Raising a lower bound for paired electrons, a few operators at a time: 10 electrons in 7 orbitals of oxaziridine with its C–O bond stretched to 2.00 Å

Oxaziridine (CH₃NO, SMILES C1NO1), with its C–O bond stretched from 1.38 to 2.00 Å. Bond lengths in Å: C–N 1.24; N–O 1.21. We keep 10 electrons in 7 localized RHF/def2-SVP orbitals, and freeze the other 14. Filled in the mean field: 1 = σ(N–O), 2 = s(O), 3 = π(C–N), 4 = p(O), 5 = p′(O). Empty: 6 = p(C) − p(N) + p(O), 7 = σ*(N–O).

We keep only the states in which every orbital is empty or holds a pair (seniority zero), so that each orbital is a pseudospin. Let b_p remove the pair from orbital p, and n_p = b_p†b_p. Operators on different orbitals commute, b_p b_p = 0 and b_p b_p† = 1 − n_p. Then H = Σ ε_p n_p + Σ_(p<q) [V_pq n_p n_q + K_pq (b_p†b_q + b_q†b_p)], where ε is the energy of a pair, V the repulsion of two pairs and K the exchange integral. It is defined by these rounded values, in millihartree, and any others are zero.
ε1 = −12016, ε2 = −10905, ε3 = −7141, ε4 = −10441, ε5 = −10120, ε6 = −6862, ε7 = −9337
V12 = 2139, V13 = 1813, V14 = 2415, V15 = 2342, V16 = 1886, V17 = 2832, V23 = 1132, V24 = 2617, V25 = 2447, V26 = 1341, V27 = 2278, V34 = 1274, V35 = 1313, V36 = 1695, V37 = 1756, V45 = 2488, V46 = 1457, V47 = 2472, V56 = 1396, V57 = 2386, V67 = 1845
K12 = 18, K13 = 22, K14 = 49, K15 = 53, K16 = 17, K17 = 200, K23 = 1, K24 = 122, K25 = 106, K26 = 22, K27 = 56, K34 = 1, K35 = 22, K36 = 140, K37 = 17, K45 = 33, K46 = 6, K47 = 35, K56 = 81, K57 = 33, K67 = 24

E₀ is the lowest energy of this H for 5 pairs. Leaving out states can only raise the energy, so a lower bound for this H is not one for the whole active space. ⟨H⟩ is linear in the moments, the expectation values of normal-ordered products. As H is real, we can take the state to be real, so that a product and its adjoint have the same moment. Minimizing ⟨H⟩ over all values of the moments that meet a chosen set of necessary conditions is a semidefinite program, and gives a lower bound (the moment or sum-of-squares hierarchy, or bootstrap).

The conditions that we impose are:
- Products of occupations have the moments of some probability distribution over determinants with 5 pairs. Any other moment has the box bounds ±0.5.
- The square O†O has ⟨O†O⟩ ≥ 0 for every real combination O of the operators in a chosen basis, so that their moment matrix ⟨A†B⟩ is positive semidefinite. The basis can hold products of b, b† and n on up to two orbitals. The matrix has a block for each change in the number of pairs: b (with nb), b† (with nb†), b†b (with 1, n and nn), bb and b†b†. A moment enters the program when it first appears in H or in a condition, so a larger basis can bring new unknowns. So we test a candidate on the known part of its matrix, leaving out the operators whose products with it are new moments.

This H is small enough to diagonalize, so we do that first. To make a trial state, we take the main kets of the exact lowest state, and optimize and round their amplitudes. This trial state, which we don't normalize, gives an upper bound. Its kets list the orbitals that hold a pair.
ψ = 500|1 2 3 4 5⟩ − 81|1 2 4 5 6⟩ − 35|1 2 3 4 6⟩ − 34|2 3 4 5 7⟩ − 9|1 2 3 5 7⟩ − 9|1 3 4 5 7⟩ − 8|1 2 3 4 7⟩ + 6|2 4 5 6 7⟩ − 3|1 3 4 5 6⟩ − 3|1 2 4 5 7⟩ + 3|2 3 4 6 7⟩ + 2|1 4 5 6 7⟩
Its energy is U ≈ −30687.517, and its correlation energy, counted from its first ket, is 45. The orbitals hold 1.99, 2.00, 1.95, 2.00, 1.99, 0.06 and 0.01 electrons. By the gap we mean U minus the lower bound, and by a gain or loss a rise or fall of the lower bound. We also use E₀ to judge our progress and decide when to stop.

We start with an empty basis. The bound is then −31701.

At each step we look for single operators or small groups that would rule out the current minimizer, and shortlist them, mainly by cheap estimates that use ψ. We try each candidate by solving again, and keep the one that raises the bound most per operator. Those that we show or work through are picked afterwards: the winner, and a sample that favours large gains and violations. Choices are made before rounding, and ties or very near ties are broken arbitrarily. Gains, losses and computed bounds follow from the rounded gaps, so a very small gain or loss shows as zero. Moments, matrix entries, weights and other diagnostics are each rounded from unrounded values, so they can disagree in the last digits, or show as zero when small. Numbers are computed in floating point unless they are called proved. Proved bounds are rounded outwards, and the windows between them come from the printed numbers, as do percentages. By the minimizer we mean the optimal moments, taken near their analytic centre if they aren't unique.

The dual solution is a certificate: it writes ⟨H⟩ as the bound plus nonnegative terms, such as weighted squares. A term's slack is its value in ψ, so the slacks add up to the gap and show where the bound, or ψ, falls short. In a tight certificate, an operator's square can therefore have a large weight only if the operator nearly annihilates ψ. A certificate's split into squares isn't unique, so squares that we quote in different places can come from different splits. In tables, O combines the new operators, and perhaps some already in the basis, so that its square has a negative average at the minimizer.

Step 1. The gap is 1013. We try 15 candidates, and show 8.
The off-diagonal moments that lower the minimizer's energy most, relative to ψ, are ⟨b1†b7⟩ = −0.5 (−0.07 in ψ; coefficient 400 in ⟨H⟩, counting every term with this moment), ⟨b2†b4⟩ = −0.5 (0.00 in ψ; coefficient 244 in ⟨H⟩) and ⟨b2†b5⟩ = −0.5 (0.00 in ψ; coefficient 212 in ⟨H⟩).
add | O | ⟨O†O⟩ | in ψ | gain
n1, b1†b7 | b1†b7 + 0.4 n1 | −0.24 | 0.11 | 186
b1, b7 | b7 + 0.4 b1 | −0.24 | 0.11 | 173
b1†, b2†, b3† | b1† + b2† + b3† | −3.0 | 0.04 | 41
b1†, b3†, b4† | b1† + b3† + b4† | −3.0 | 0.03 | 72
b2†, b4† | b2† + b4† | −1.0 | <0.01 | 122
b2†, b5† | b2† + b5† | −1.0 | 0.01 | 106
b3†, b4†, b5† | b3† + b4† + b5† | −3.0 | 0.05 | 56
n2b4†, n4b2† | n2b4† + n4b2† | −1.0 | <0.01 | 122
We keep n1 and b1†b7. To see why b1†b7 and n1 go together, note that b1†b7|2 3 4 5 7⟩ = n1|1 2 3 4 5⟩. These kets have amplitudes −34 and 500 in ψ, so they cancel in b1†b7 + 0.068 n1. Its square averages to 0.000007 in ψ, against 0.0046 for b1†b7 alone. The new certificate has n1 in the square of b1†b7 + 0.07 n1, with weight 2876, and its cross terms with n1 supply all of the coefficient 400 of ⟨b1†b7⟩ in ⟨H⟩.

Step 2. The gap is 827. We try 15 candidates, and show 8.
Terms with most slack, taking at most one from each block: 244(0.5 + ⟨b2†b4⟩) has 122; 212(0.5 + ⟨b2†b5⟩) has 106.
The minimizer has ⟨b3†b6⟩ = −0.5 (−0.16 in ψ; coefficient 280 in ⟨H⟩), ⟨n3⟩ = 1, ⟨n6⟩ = 0 and ⟨n3n6⟩ = 0. For O = b3†b6 + 0.4 n3,
⟨O†O⟩ = [⟨n6⟩ − ⟨n3n6⟩] + 0.16⟨n3⟩ + 0.8⟨b3†b6⟩ = 0.00 + 0.16 − 0.40 = −0.24, against 0.056 in ψ.
Adding n3 and b3†b6 would bring in the new moments ⟨n1b3†b6⟩, ⟨n3b1†b7⟩ and ⟨b1†b6†b3b7⟩, and constrain ⟨b3†b6⟩, whose box-bound term has slack 96. They gain 117, though neither helps alone.
Other candidates:
add | O | ⟨O†O⟩ | in ψ | gain
b1†b5 | b1†b5 + 0.4 n1 | −0.24 | 0.16 | 45
b3, b5, b6 | b6 + 0.5 b3 + 0.5 b5 | −0.75 | 0.30 | 203
b1†, b2†, b3† | b1† + b2† + b3† | −3.0 | 0.04 | 41
b2†, b3†, b4† | b2† + b3† + b4† | −3.0 | 0.03 | 124
b2†, n2b4† | b2† + n2b4† | −1.0 | <0.01 | 122
b3†, b5†, b6† | b3† + b5† + 0.6 b6† | −1.8 | 0.13 | 214
n2b4†, n4b2† | n2b4† + n4b2† | −1.0 | <0.01 | 122
We keep b3†, b5† and b6†. Note that b3†|1 2 4 5 6⟩ = b6†|1 2 3 4 5⟩. These kets have amplitudes −81 and 500 in ψ, so they cancel in b3† + 0.16 b6†. Its square averages to 0.00006 in ψ, against 0.025 for b3† alone. The new certificate has b6† in the square of b3† + 0.58 b5† + 0.2 b6†, with weight 687, and its cross terms with b6† supply all of the coefficient 280 of ⟨b3†b6⟩ in ⟨H⟩.

Step 3. The gap is 613. We try 28 candidates, and show 9.
Slack in each block or other part of the certificate, leaving out any that rounds to zero: box bounds 611, determinants 2.
Terms with most slack: 244(0.5 + ⟨b2†b4⟩) has 122; 212(0.5 + ⟨b2†b5⟩) has 106; 112(0.5 + ⟨b2†b7⟩) has 54.
Off the diagonal, the energy is lowered most by ⟨b2†b4⟩ = −0.5 (0.00 in ψ; coefficient 244 in ⟨H⟩), ⟨b2†b5⟩ = −0.5 (0.00 in ψ; coefficient 212 in ⟨H⟩) and ⟨b2†b7⟩ = −0.5 (−0.02 in ψ; coefficient 112 in ⟨H⟩).
The minimizer has ⟨b4†b5⟩ = −0.5 (0.00 in ψ; coefficient 66 in ⟨H⟩), ⟨n4⟩ = 1 and ⟨n5⟩ = 0.99. For O = b4† + b5†,
⟨O†O⟩ = [1 − ⟨n4⟩] + [1 − ⟨n5⟩] + 2⟨b4†b5⟩ = 0.00 + 0.01 − 1.00 = −0.99, against 0.01 in ψ.
Adding b4† would constrain ⟨b4†b5⟩, ⟨b4†b6⟩ and ⟨b3†b4⟩, whose box-bound terms have slack 33 + 6 + 1 = 40. It gains 40.
Other candidates:
add | O | ⟨O†O⟩ | in ψ | gain
1, b2†b4, b4†b1 | b2†b4 + b4†b1 + 0.7 | −0.91 | 0.49 | 164
b1†b4 | b1†b4 + 0.4 n1 | −0.24 | 0.16 | 42
b2, b4, b7 | b7 + 0.5 b2 + 0.5 b4 | −0.74 | 0.47 | 83
b1† | b1† + b5† | −1.0 | 0.01 | 90
b1†, b2†, b4† | b1† + b2† + b4† + b5† | −6.0 | 0.02 | 448
b2† | b2† + b5† | −1.0 | 0.01 | 129
n5b2† | b5† + n5b2† | −1.0 | 0.01 | 106
n3b4† | b3† + n3b4† | −1.0 | 0.03 | 1
We keep b1†, b2† and b4†.

Step 4. The gap is 164.7. We try 17 candidates, and show 9.
Terms with most slack: 112(0.5 + ⟨b2†b7⟩) has 54; 70(0.5 + ⟨b4†b7⟩) has 34; 66(0.5 + ⟨b5†b7⟩) has 32.
Off the diagonal, the energy is lowered most by ⟨b2†b7⟩ = −0.5 (−0.02 in ψ; coefficient 112 in ⟨H⟩), ⟨b4†b7⟩ = −0.5 (−0.02 in ψ; coefficient 70 in ⟨H⟩), ⟨b5†b7⟩ = −0.5 (−0.02 in ψ; coefficient 66 in ⟨H⟩) and ⟨b6†b7⟩ = −0.5 (0.00 in ψ; coefficient 48 in ⟨H⟩).
The minimizer has ⟨b6†b7⟩ = −0.5 (0.00 in ψ; coefficient 48 in ⟨H⟩), ⟨n6⟩ = 0.03, ⟨n7⟩ = 0.01 and ⟨n6n7⟩ = 0.01. For O = n6b7† + n7b6†,
⟨O†O⟩ = [⟨n6⟩ − ⟨n6n7⟩] + [⟨n7⟩ − ⟨n6n7⟩] + 2⟨b6†b7⟩ = 0.02 + 0.00 − 1.00 = −0.98, against 0.04 in ψ.
Adding n6b7† and n7b6† would bring in 10 new moments, and constrain ⟨b6†b7⟩, whose box-bound term has slack 24. They gain 23.7, and separately they gain 15.7 and 0.0.
Other candidates:
add | O | ⟨O†O⟩ | in ψ | gain
1, b2†b7, b7†b6 | b2†b7 + 0.9 b7†b6 + 0.7 | −0.82 | 0.49 | 76.7
n6, b6†b7 | n6 + b6†b7 | −1.0 | 0.04 | 23.7
b2, b5, b7 | b7 + 0.4 b2 + 0.4 b5 | −0.48 | 0.30 | 77.7
b2, b6, b7 | b7 + 0.8 b6 + 0.3 b2 | −1.0 | 0.10 | 70.7
b7† | b2† + b4† + 0.7 b7† | −0.91 | 0.44 | 145.5
n2b7†, n7b2† | n7b2† + 0.4 n2b7† | −0.24 | 0.15 | 54.0
n4b7† | b4† + 0.4 n4b7† | −0.24 | 0.15 | 33.8
n5b7† | b5† + 0.4 n5b7† | −0.24 | 0.15 | 29.7
We keep b7†. Note that b1†|2 3 4 5 7⟩ = b7†|1 2 3 4 5⟩. These kets have amplitudes −34 and 500 in ψ, so they cancel in b1† + 0.068 b7†. Its square averages to 0.000003 in ψ, against 0.0046 for b1† alone. The new certificate has b7† in the square of b1† + 0.33 b2† + 0.21 b4† + 0.09 b7† + …, with weight 1896, and its cross terms with b7† supply all of the coefficient 112 of ⟨b2†b7⟩ in ⟨H⟩.

Step 5. The gap is 19.23. We try 12 candidates.
Slack by part: box bounds 17.8, determinants 0.9, b† 0.5.
As a check, we then solve for each operator not yet in block b†, with these gains: n1b2† → 0.04; n2b1† → 0.00; n1b3† → 0.00; n3b1† → 0.00; n1b4† → 0.01; n4b1† → 0.01; n1b5† → 0.00; n5b1† → 0.00; n1b6† → 0.00; n6b1† → 0.00; n1b7† → 0.00; n7b1† → 0.00; n2b3† → 0.00; n3b2† → 0.00; n2b4† → 0.00; n4b2† → 0.00; n2b5† → 0.00; n5b2† → 0.00; n2b6† → 0.00; n6b2† → 0.00; n2b7† → 0.00; n7b2† → 0.00; n3b4† → 0.00; n4b3† → 0.00; n3b5† → 0.00; n5b3† → 0.00; n3b6† → 0.00; n6b3† → 0.00; n3b7† → 0.00; n7b3† → 0.36; n4b5† → 0.00; n5b4† → 0.00; n4b6† → 0.00; n6b4† → 0.00; n4b7† → 0.00; n7b4† → 0.00; n5b6† → 0.00; n6b5† → 0.00; n5b7† → 0.00; n7b5† → 0.00; n6b7† → 11.76; n7b6† → 15.72.
The best of these is also the best of our candidates. We keep n7b6†.

If a square averages to −v at the minimizer, forcing it up to zero should raise the bound by about kv²/2, where k is its stiffness. A new operator often gains more than that, since it allows other squares too. One extra solve gives the stiffness of every square: 1/k = gᵀ(∇²Φ)⁻¹g, where g is the gradient of that average with respect to the independent moments, and Φ = −μ Σ log det is the interior-point solver's barrier, summed over the blocks and scalar inequalities, at the central path's point with μ = gap/200. These estimates can be a poor guide, so we leave them out at steps where box bounds account for much of the gap, and out of a step's table, or its set of worked examples, if that has an estimate far above the gap.

Step 6. The gap is 3.51. We try 14 candidates, and show 7.
Slack by part: determinants 0.30, b†b 0.01, b† 3.20.
Terms with most slack: the square of n7b6† + 0.5 b1† + 0.4 b2† + 0.33 b5† + … with weight 216 has 2.9.
(a) The minimizer has ⟨b6†b7⟩ = −0.074 (0.00 in ψ; coefficient 48 in ⟨H⟩), ⟨n6⟩ = 0.03 and ⟨n7⟩ = 0.01. For O = b7 + 0.8 b6,
⟨O†O⟩ = ⟨n7⟩ + 0.64⟨n6⟩ + 1.6⟨b6†b7⟩ = 0.010 + 0.019 − 0.118 = −0.089, against 0.028 in ψ.
Adding b6 and b7 would give the enlarged matrix the lowest eigenvalue −0.056, whose eigenvector's square has stiffness 3600, which suggests a gain of 5.6, except that a gain can't exceed the gap. They gain 1.61.
(b) The minimizer has ⟨n6n7⟩ = 0. For O = n7b6† + 0.8 n6b7†,
⟨O†O⟩ = [⟨n7⟩ − ⟨n6n7⟩] + 0.64[⟨n6⟩ − ⟨n6n7⟩] + 1.6⟨b6†b7⟩ = 0.010 + 0.019 − 0.118 = −0.089, against 0.028 in ψ.
Adding n6b7† would bring in 5 new moments, and give eigenvalue −0.060 and stiffness 3200, so we expect 5.8, except that a gain can't exceed the gap. It gains 1.94.
Gains from other candidates: b1†b6 and n1n7 → 1.38; n6 and b6†b7 → 1.93; b7†b6 and n7 → 1.64; n7b1 and n7b6 → 1.37; b1b7 and b6b7 → 1.37.
We keep n6b7†. The new certificate has n6b7† in the square of n7b6† + 0.22 n6b7†, with weight 81, and its cross terms with n6b7† supply 36 of the coefficient 48 of ⟨b6†b7⟩ in ⟨H⟩.

Step 7. The gap is 1.568. We try 20 candidates.
Slack by part: determinants 0.46, b† 1.11.
Terms with most slack: the square of n7b6† + 0.97 b2† + 0.92 b5† + 0.88 b4† + … with weight 67 has 0.68; 541⟨n1n3n4n5n7⟩ has 0.17.
Off the diagonal, the energy is lowered most by ⟨b1†b7⟩ = −0.0699 (−0.0679 in ψ; coefficient 400 in ⟨H⟩), ⟨b2†b7⟩ = −0.024 (−0.018 in ψ; coefficient 112 in ⟨H⟩) and ⟨b4†b7⟩ = −0.025 (−0.017 in ψ; coefficient 70 in ⟨H⟩).
As a check, we then solve for each operator not yet in block b†, with these gains: n1b2† → 0.052; n2b1† → 0.019; n1b3† → 0.000; n3b1† → 0.000; n1b4† → 0.008; n4b1† → 0.008; n1b5† → 0.000; n5b1† → 0.000; n1b6† → 0.088; n6b1† → 0.117; n1b7† → 0.000; n7b1† → 0.000; n2b3† → 0.000; n3b2† → 0.000; n2b4† → 0.000; n4b2† → 0.000; n2b5† → 0.000; n5b2† → 0.000; n2b6† → 0.000; n6b2† → 0.233; n2b7† → 0.000; n7b2† → 0.004; n3b4† → 0.000; n4b3† → 0.000; n3b5† → 0.000; n5b3† → 0.000; n3b6† → 0.000; n6b3† → 0.153; n3b7† → 0.006; n7b3† → 0.028; n4b5† → 0.000; n5b4† → 0.000; n4b6† → 0.000; n6b4† → 0.171; n4b7† → 0.000; n7b4† → 0.000; n5b6† → 0.000; n6b5† → 0.158; n5b7† → 0.000; n7b5† → 0.023.
The best of these is also the best of our candidates. We keep n6b2†.

Step 8. The gap is 1.335. We try 20 candidates, and show 10.
(a) The minimizer has ⟨n6⟩ = 0.0320 (0.0303 in ψ) and ⟨b4†b7⟩ = −0.025 (−0.017 in ψ; coefficient 70 in ⟨H⟩). For A = b4†, B = n6b4† and C = b7†,
⟨A†A⟩ = 1 − ⟨n4⟩ = 0.00065
⟨A†B⟩ = ⟨n6⟩ − ⟨n4n6⟩ = 0.00065, ⟨B†B⟩ = ⟨n6⟩ − ⟨n4n6⟩ = 0.0007
⟨A†C⟩ = ⟨b4†b7⟩ = −0.025, ⟨B†C⟩ = ⟨n6b4†b7⟩ = −0.001, ⟨C†C⟩ = 1 − ⟨n7⟩ = 0.99
So O = A − 0.6B + 0.03C has ⟨O†O⟩ = −0.00045, against 0.00017 in ψ.
Adding n6b4† would bring in the new moments ⟨n6b1†b4⟩, ⟨n6b3†b4⟩ and ⟨n6b4†b5⟩, and give eigenvalue −0.00039 and stiffness 2300000, so we expect 0.17. It gains 0.179.
(b) The minimizer has ⟨n6⟩ = 0.0320 (0.0303 in ψ). For A = b4†b6† and B = b2†b6†,
⟨A†A⟩ = 1 − ⟨n4⟩ − ⟨n6⟩ + ⟨n4n6⟩ = 0
⟨A†B⟩ = ⟨b2†b4⟩ − ⟨n6b2†b4⟩ = 0.00046, ⟨B†B⟩ = 1 − ⟨n2⟩ − ⟨n6⟩ + ⟨n2n6⟩ = 0.0003
So O = A − 0.7B has ⟨O†O⟩ = −0.00050, against 0.000028 in ψ.
Adding b2†b6† and b4†b6† would give eigenvalue −0.00032 and stiffness 5900000, so we expect 0.30. They gain 0.179.
Gains from other candidates: b6†b1, n6 and b6†b7 → 0.417; n1b4† → 0.008; n6b1† → 0.089; n6b3† → 0.153; n7b3† → 0.027; n6b5† → 0.164; n7b5† → 0.045; b1†b6† and b6†b7† → 0.089.
We keep n6b4†.

Step 9. The gap is 1.156. We try 19 candidates, and show 9.
Slack by part: determinants 0.17, b†b 0.01, b† 0.98.
Terms with most slack: the square of n7b6† + 0.68 b5† + 0.57 b3† + 0.45 n6b4† + … with weight 74 has 0.66.
(a) The minimizer has ⟨n5n7⟩ = 0.0014 (0.005 in ψ), ⟨n5⟩ = 0.9945, ⟨n6⟩ = 0.03, ⟨n7⟩ = 0.0056, ⟨b5†b6⟩ = −0.069 and ⟨n7b5†b6⟩ = 0.000. For O = b5† − 0.7 n7b5† + 0.07 b6†,
⟨O†O⟩ = [1 − ⟨n5⟩] + 0.49[⟨n7⟩ − ⟨n5n7⟩] + 0.0049[1 − ⟨n6⟩] − 1.4[⟨n7⟩ − ⟨n5n7⟩] + 0.14⟨b5†b6⟩ − 0.098⟨n7b5†b6⟩ = 0.0055 + 0.0021 + 0.0048 − 0.0059 − 0.0097 + 0.0000 = −0.0032, against 0.00004 in ψ.
Adding n7b5† would bring in 6 new moments, and give eigenvalue −0.0022 and stiffness 62000, so we expect 0.15. It gains 0.078.
(b) The minimizer has ⟨n6⟩ = 0.0314 (0.0303 in ψ). For A = b5†b6† and B = b2†b6†,
⟨A†A⟩ = 1 − ⟨n5⟩ − ⟨n6⟩ + ⟨n5n6⟩ = 0
⟨A†B⟩ = ⟨b2†b5⟩ − ⟨n6b2†b5⟩ = 0.00045, ⟨B†B⟩ = 1 − ⟨n2⟩ − ⟨n6⟩ + ⟨n2n6⟩ = 0.0004
So O = A − 0.7B has ⟨O†O⟩ = −0.00043, against 0.000011 in ψ.
Adding b2†b6† and b5†b6† would give eigenvalue −0.00031 and stiffness 5700000, so we expect 0.27. They gain 0.167.
(c) The minimizer has ⟨n6⟩ = 0.0314 (0.0303 in ψ). For A = b5†, B = n6b5† and C = b7†,
⟨A†A⟩ = 1 − ⟨n5⟩ = 0.00550
⟨A†B⟩ = ⟨n6⟩ − ⟨n5n6⟩ = 0.00550, ⟨B†B⟩ = ⟨n6⟩ − ⟨n5n6⟩ = 0.00550
⟨A†C⟩ = ⟨b5†b7⟩ = −0.024, ⟨B†C⟩ = ⟨n6b5†b7⟩ = 0.000, ⟨C†C⟩ = 1 − ⟨n7⟩ = 0.99
So O = A − 0.9B + 0.02C has ⟨O†O⟩ = −0.00051, against 0.000075 in ψ.
Adding n6b5† would bring in the new moments ⟨n6b1†b5⟩ and ⟨n6b3†b5⟩, and give eigenvalue −0.00036 and stiffness 2300000, so we expect 0.15. It gains 0.167.
Gains from other candidates: b6†b1, n6 and b6†b7 → 0.391; n6b1† → 0.096; n6b1† and n7b1† → 0.097; n6b3† → 0.153; b1†b6† and b6†b7† → 0.096; b2†b6†, b4†b6† and b5†b6† → 0.167.
We keep n6b5†. The new certificate has n6b5† in the square of n6b5† − 0.58 b5† + 0.08 n6b2† + 0.03 b6† + …, with weight 2533, and its cross terms with n6b5† supply 154 of the coefficient 162 of ⟨b5†b6⟩ in ⟨H⟩.

Step 10. The gap is 0.989. We try 20 candidates, and show 7.
Off the diagonal, the energy is lowered most by ⟨b1†b7⟩ = −0.0701 (−0.0679 in ψ; coefficient 400 in ⟨H⟩), ⟨b6†b7⟩ = −0.006 (0.002 in ψ; coefficient 48 in ⟨H⟩) and ⟨b3†b7⟩ = −0.017 (−0.006 in ψ; coefficient 34 in ⟨H⟩).
The minimizer has ⟨n3n7⟩ = 0.0060 (0.0054 in ψ) and ⟨b3†b7⟩ = −0.017 (−0.006 in ψ; coefficient 34 in ⟨H⟩). For A = n7b3† and B = b7†,
⟨A†A⟩ = ⟨n7⟩ − ⟨n3n7⟩ = 0
⟨A†B⟩ = ⟨b3†b7⟩ = −0.0166, ⟨B†B⟩ = 1 − ⟨n7⟩ = 0.99
So O = A + 0.02B has ⟨O†O⟩ = −0.00027, against 0.00035 in ψ.
Adding n7b3† would bring in 7 new moments, and give eigenvalue −0.00050 and stiffness 300000, so we expect 0.038. It gains 0.027.
Other candidates:
add | lowest eigenvector of the enlarged matrix | eigenvalue −v | eigenvector's square in ψ | k | kv²/2 | gain
b6†b1, n6, b6†b7 | b6†b7 + 0.2 n6 + 0.07 b6†b1 + … | −0.0045 | 0.0024 | 160000 | 1.6 | 0.384
n7b2† | 0.6 b2† + 0.6 n6b2† − 0.6 n7b2† + … | −0.000044 | 0.0000019 | 12000000 | 0.012 | 0.003
n6b3† | 0.8 b3† − 0.5 n6b3† + 0.05 b6† + … | −0.00019 | 0.00010 | 3700000 | 0.067 | 0.155
n7b5† | 0.6 n7b5† − 0.6 b5† − 0.6 n6b5† − 0.08 b6† + … | −0.0046 | 0.00003 | 28000 | 0.30 | 0.112
b1†b6†, b6†b7† | b1†b6† + 0.07 b6†b7† | −0.0045 | <0.00001 | 28000 | 0.28 | 0.110
b5†b7†, b6†b7† | b5†b7† + 0.07 b6†b7† | −0.0046 | <0.00001 | 28000 | 0.30 | 0.112
We keep n6b3†.

Step 11. The gap is 0.834. We try 19 candidates, and show 6.
Slack by part: determinants 0.02, b†b 0.01, b† 0.80.
Terms with most slack: the square of n7b6† + 0.49 n6b5† + 0.48 n6b4† + 0.39 n6b2† + … with weight 76 has 0.65.
(a) The minimizer has ⟨n5n7⟩ = 0.001 (0.005 in ψ). For A = b5†b7† and B = b6†b7†,
⟨A†A⟩ = 1 − ⟨n5⟩ − ⟨n7⟩ + ⟨n5n7⟩ = 0.0002
⟨A†B⟩ = ⟨b5†b6⟩ − ⟨n7b5†b6⟩ = −0.069, ⟨B†B⟩ = 1 − ⟨n6⟩ − ⟨n7⟩ + ⟨n6n7⟩ = 0.97
So O = A + 0.1B has ⟨O†O⟩ = −0.0039, against 0.00087 in ψ.
Adding b5†b7† and b6†b7† would give eigenvalue −0.0047 and stiffness 29000, so we expect 0.32. They gain 0.115.
(b) The minimizer has ⟨n5n7⟩ = 0.0010 (0.005 in ψ), ⟨n5⟩ = 0.9948, ⟨n6⟩ = 0.03, ⟨n7⟩ = 0.0060, ⟨b5†b6⟩ = −0.069 and ⟨n7b5†b6⟩ = 0.000. For O = b5† − 0.6 n7b5† + 0.07 b6†,
⟨O†O⟩ = [1 − ⟨n5⟩] + 0.36[⟨n7⟩ − ⟨n5n7⟩] + 0.0049[1 − ⟨n6⟩] − 1.2[⟨n7⟩ − ⟨n5n7⟩] + 0.14⟨b5†b6⟩ − 0.084⟨n7b5†b6⟩ = 0.0052 + 0.0018 + 0.0048 − 0.0060 − 0.0097 + 0.0000 = −0.0039, against 0.00005 in ψ.
Adding n7b5† would bring in 7 new moments, and give eigenvalue −0.0046 and stiffness 29000, so we expect 0.31. It gains 0.115.
Gains from other candidates: b6†b1, n6 and b6†b7 → 0.385; b6†b1 and b6†b7 → 0.082; n6b1† → 0.113; n6b1† and n7b1† → 0.116.
We keep b6†b1, n6 and b6†b7. Note that b6†b7|2 3 4 5 7⟩ = b6†b1|1 2 3 4 5⟩. These kets have amplitudes −34 and 500 in ψ, so they cancel in b6†b7 + 0.068 b6†b1. Its square averages to 0.00091 in ψ, against 0.0054 for b6†b7 alone. The new certificate has b6†b1 in the square of b6†b7 + 0.19 n6 + 0.07 b6†b1 + …, with weight 92.

Step 12. The gap is 0.449. We try 24 candidates, and show 8.
Terms with most slack: the square of b6†b7 + 0.19 n6 − 0.07 b1†b7 + 0.07 b6†b1 + … with weight 92 has 0.26; the square of n6b5† + 0.86 n6b4† + 0.79 n6b3† + 0.54 n6b2† + … with weight 427 has 0.09.
add | eigenvector | −v | in ψ | k | kv²/2 | gain
b1†b6 | 0.7 b1†b7 + 0.7 b1†b6 + 0.05 n1 + … | −0.00038 | 0.000076 | 4600 | <0.001 | 0.000
b6†b3 | 0.8 b6†b7 + 0.6 n6 + 0.1 b6†b3 + 0.06 b6†b1 | −0.0042 | 0.0034 | 26000 | 0.23 | 0.133
b6†b4 | b6†b7 + 0.2 n6 + 0.07 b6†b1 + 0.019 b6†b4 | −0.00035 | 0.0025 | 1300000 | 0.080 | 0.034
b6†b5 | b6†b7 + 0.3 n6 + 0.07 b6†b1 + 0.04 b6†b5 | −0.0011 | 0.0028 | 260000 | 0.16 | 0.085
n6b3, n6b5, n6b7 | 0.7 n6b7 − 0.6 n6b3 + 0.3 n6b5 | −0.00040 | 0.00014 | 45000 | 0.004 | 0.004
n6b1† | 0.8 n6b1† + 0.5 b1† + 0.06 n6b7† + 0.04 b7† + … | −0.00010 | 0.000025 | 54000 | <0.001 | 0.000
n7b3† | 0.8 n7b3† + 0.4 b3† + 0.4 n6b3† + 0.1 b6† + … | −0.00025 | 0.000094 | 560000 | 0.018 | 0.012
b3b6, b5b6, b6b7 | 0.7 b6b7 − 0.6 b3b6 + 0.3 b5b6 | −0.00040 | 0.00014 | 45000 | 0.004 | 0.004
We keep b6†b3. The new certificate has b6†b3 in the square of b6†b7 + 0.21 n6 + 0.07 b6†b1 + 0.04 b6†b3, with weight 84, and its cross terms with b6†b3 supply 6.7 of the coefficient 34 of ⟨b3†b7⟩ in ⟨H⟩.

Step 13. The gap is 0.316. We try 28 candidates, and show 6.
add | eigenvector | −v | in ψ | k | kv²/2 | gain
b6†b5 | 0.7 b6†b7 + 0.7 n6 + 0.1 b6†b3 + 0.06 b6†b5 + … | −0.0023 | 0.00047 | 49000 | 0.13 | 0.085
n1b3† | 0.9 n1b3† + 0.3 n6b3† + 0.3 b3† + 0.2 b6† + … | −0.0029 | 0.00016 | 1.7 | <0.001 | 0.000
n1b6† | 0.5 b3† + 0.5 n6b3† + 0.5 n1b6† − 0.3 b6† + … | −0.0080 | 0.00075 | 0.23 | <0.001 | 0.000
n6b1† | 0.8 b1† − 0.5 n6b1† + 0.06 b7† − 0.03 n6b7† + … | −0.00050 | 0.000002 | 400000 | 0.050 | 0.023
n6b1†, n7b1† | 0.6 b1† + 0.6 n7b1† − 0.6 n6b1† + 0.08 b7† + … | −0.00081 | 0.000001 | 150000 | 0.049 | 0.025
b5†b7†, b6†b7† | b5†b7† + 0.07 b6†b7† | −0.00082 | 0.000002 | 140000 | 0.047 | 0.024
We keep b6†b5. The new certificate has b6†b5 in the square of b6†b7 + 0.21 n6 + 0.07 b6†b1 + 0.03 b6†b5 + …, with weight 84.

Step 14. The gap is 0.231. We try 31 candidates, and show 6.
Terms with most slack: the square of n6b5† + 0.85 n6b4† + 0.8 n6b3† + 0.54 n6b2† + … with weight 433 has 0.09; the square of b6†b7 + 0.21 n6 + 0.07 b6†b1 + 0.06 b1†b7 + … with weight 84 has 0.06.
add | eigenvector | −v | in ψ | k | kv²/2 | gain
b6†b2 | b6†b7 + 0.3 n6 + 0.07 b6†b1 + 0.02 b6†b2 + … | −0.00040 | 0.00030 | 2200000 | 0.18 | 0.033
n6n7 | 0.8 n6 − 0.5 n6n7 + 0.1 b6†b3 + 0.06 b6†b5 + … | −0.00030 | 0.000086 | 1700000 | 0.077 | 0.035
n1b3† | 0.6 n6b3† + 0.6 b3† − 0.5 n1b3† + 0.1 b6† + … | −0.0025 | 0.00014 | 7.2 | <0.001 | 0.000
n6b1† | 0.8 b1† − 0.5 n6b1† + 0.06 b7† − 0.03 n6b7† + … | −0.00045 | 0.000002 | 2600000 | 0.26 | 0.049
b1†b5†, b1†b6† | 0.7 b1†b5† − 0.7 b1†b6† | −0.034 | 0.0025 | 0.039 | <0.001 | 0.000
b1†b6†, b6†b7† | b1†b6† + 0.07 b6†b7† | −0.00072 | <0.000001 | 1000000 | 0.26 | 0.049
We keep n6b1†.

With 21 operators added, the bound is −30687.699 and the gap is 0.182. We stop here, because little is left to gain in this way.

Gains from completing one block: b†b → 0.075; b → 0.074; b† → 0.061; bb → 0.032; b†b† → 0.020.
Putting every allowed operator into the basis would leave a gap of 0.107.

To see which of the first 13 choices still matter, we take each out of the final basis in turn:
operators | gain when added | loss if removed now
n1, b1†b7 | 186 | 0.078
b3†, b5†, b6† | 214 | 248.2
b1†, b2†, b4† | 448 | 482
b7† | 145.5 | 89.8
n7b6† | 15.72 | 0.000
n6b7† | 1.94 | 0.008
n6b2† | 0.233 | 0.239
n6b4† | 0.179 | 0.209
n6b5† | 0.167 | 0.178
n6b3† | 0.155 | 0.109
b6†b1, n6, b6†b7 | 0.385 | 0.539
b6†b3 | 0.133 | 0.181
b6†b5 | 0.085 | 0.111

For a proof in whole numbers, we take the conditions that we chose, and leave out operators or split blocks wherever that loses little. We then search for whole numbers near their sum-of-squares certificate for 20⟨H⟩, by lattice reduction and simulated annealing. Each Gram matrix Z below is given by its lower triangle. It is positive semidefinite, since in Gaussian elimination no pivot is negative, and a zero pivot has only zeros beside it, and so Σ Z_AB ⟨A†B⟩ ≥ 0.

b1†b7: 10513
n1: 732 51
Pivots: 10513, 0.03

n6: 843
b6†b7: 357 230
b6†b3: 142 62 24
b6†b5: 71 31 12 6
b6†b1: 23 15 4 2 1
Pivots: 843, 79, 0.04, 0, 0.02

n6b2†: 94047
n6b1†: 719 91858
n6b3†: 39 875 60420
b2†: −53622 −360 −19 53535
n6b4†: 4880 1959 40 −2440 51412
n6b5†: 4240 2117 868 −2121 1320 51228
b1†: −359 −46999 −436 360 −979 −1057 46809
b3†: −20 −435 −44222 20 −20 −428 436 44255
b4†: −2440 −980 −20 2440 −31322 −660 980 20 31186
b5†: −2119 −1058 −428 2120 −660 −30593 1058 428 660 30576
n6b7†: 2242 6547 621 −1121 1404 1293 −3266 −281 −702 −633 577
b6†: 440 317 2653 0 120 1550 0 5 0 −1 123 544
b7†: −1121 −3266 −278 1120 −702 −629 3253 278 700 629 −270 0 269
Pivots: 94047, 91853, 60412, 22962, 51113, 50952, 22761, 11885, 12021, 12229, 3.2, 0.06, 0.04

Subtract the averages of all these from 20⟨H⟩. For example, these coefficients of 20⟨H⟩ split as follows:
⟨b1†b7⟩: 8000 = 1494 (b†b) + 6506 (b†)
⟨b2†b6⟩: 880 = 880 (b†)
⟨b2†b7⟩: 2240 = 2240 (b†)
⟨b3†b5⟩: 880 = 24 (b†b) + 856 (b†)
⟨b3†b6⟩: 5600 = 284 (b†b) + 5316 (b†)
⟨b3†b7⟩: 680 = 124 (b†b) + 556 (b†)
⟨b4†b7⟩: 1400 = 1400 (b†)
⟨b5†b6⟩: 3240 = 142 (b†b) + 3098 (b†)
⟨b5†b7⟩: 1320 = 62 (b†b) + 1258 (b†)
The part of the remainder that has only occupations is −207174 − 193563⟨n1⟩ − 164565⟨n2⟩ − 98589⟨n3⟩ − 177634⟨n4⟩ − 171830⟨n5⟩ − 73025⟨n6⟩ − 197214⟨n7⟩ + 42780⟨n1n2⟩ + 36260⟨n1n3⟩ + 48300⟨n1n4⟩ + 46840⟨n1n5⟩ + 35581⟨n1n6⟩ + 67153⟨n1n7⟩ + 22640⟨n2n3⟩ + 52340⟨n2n4⟩ + 48940⟨n2n5⟩ + 13623⟨n2n6⟩ + 45560⟨n2n7⟩ + 25480⟨n3n4⟩ + 26260⟨n3n5⟩ + 5900⟨n3n6⟩ + 35120⟨n3n7⟩ + 49760⟨n4n5⟩ + 17908⟨n4n6⟩ + 49440⟨n4n7⟩ + 17968⟨n5n6⟩ + 47720⟨n5n7⟩ + 37167⟨n6n7⟩.
Its lowest values on determinants are −613755 on n1n2n3n4n5, −613751 on n1n2n4n5n6, −613746 on n2n3n4n5n7, −613738 on n1n2n3n4n6, −613671 on n1n3n4n5n7 and −613666 on n1n2n3n4n7.
Every other moment cancels.
So E₀ ≥ −613755/20. The computed bound was −30687.699, so this shorter proof gives up 0.051.

With the trial state, we have proved −30687.750 ≤ E₀ ≤ −30687.517, a window of 0.233, or 0.52% of ψ's correlation energy. Our earlier diagonalization gave E₀ ≈ −30687.624, so the lower bound is off by 0.126 and the upper by 0.107.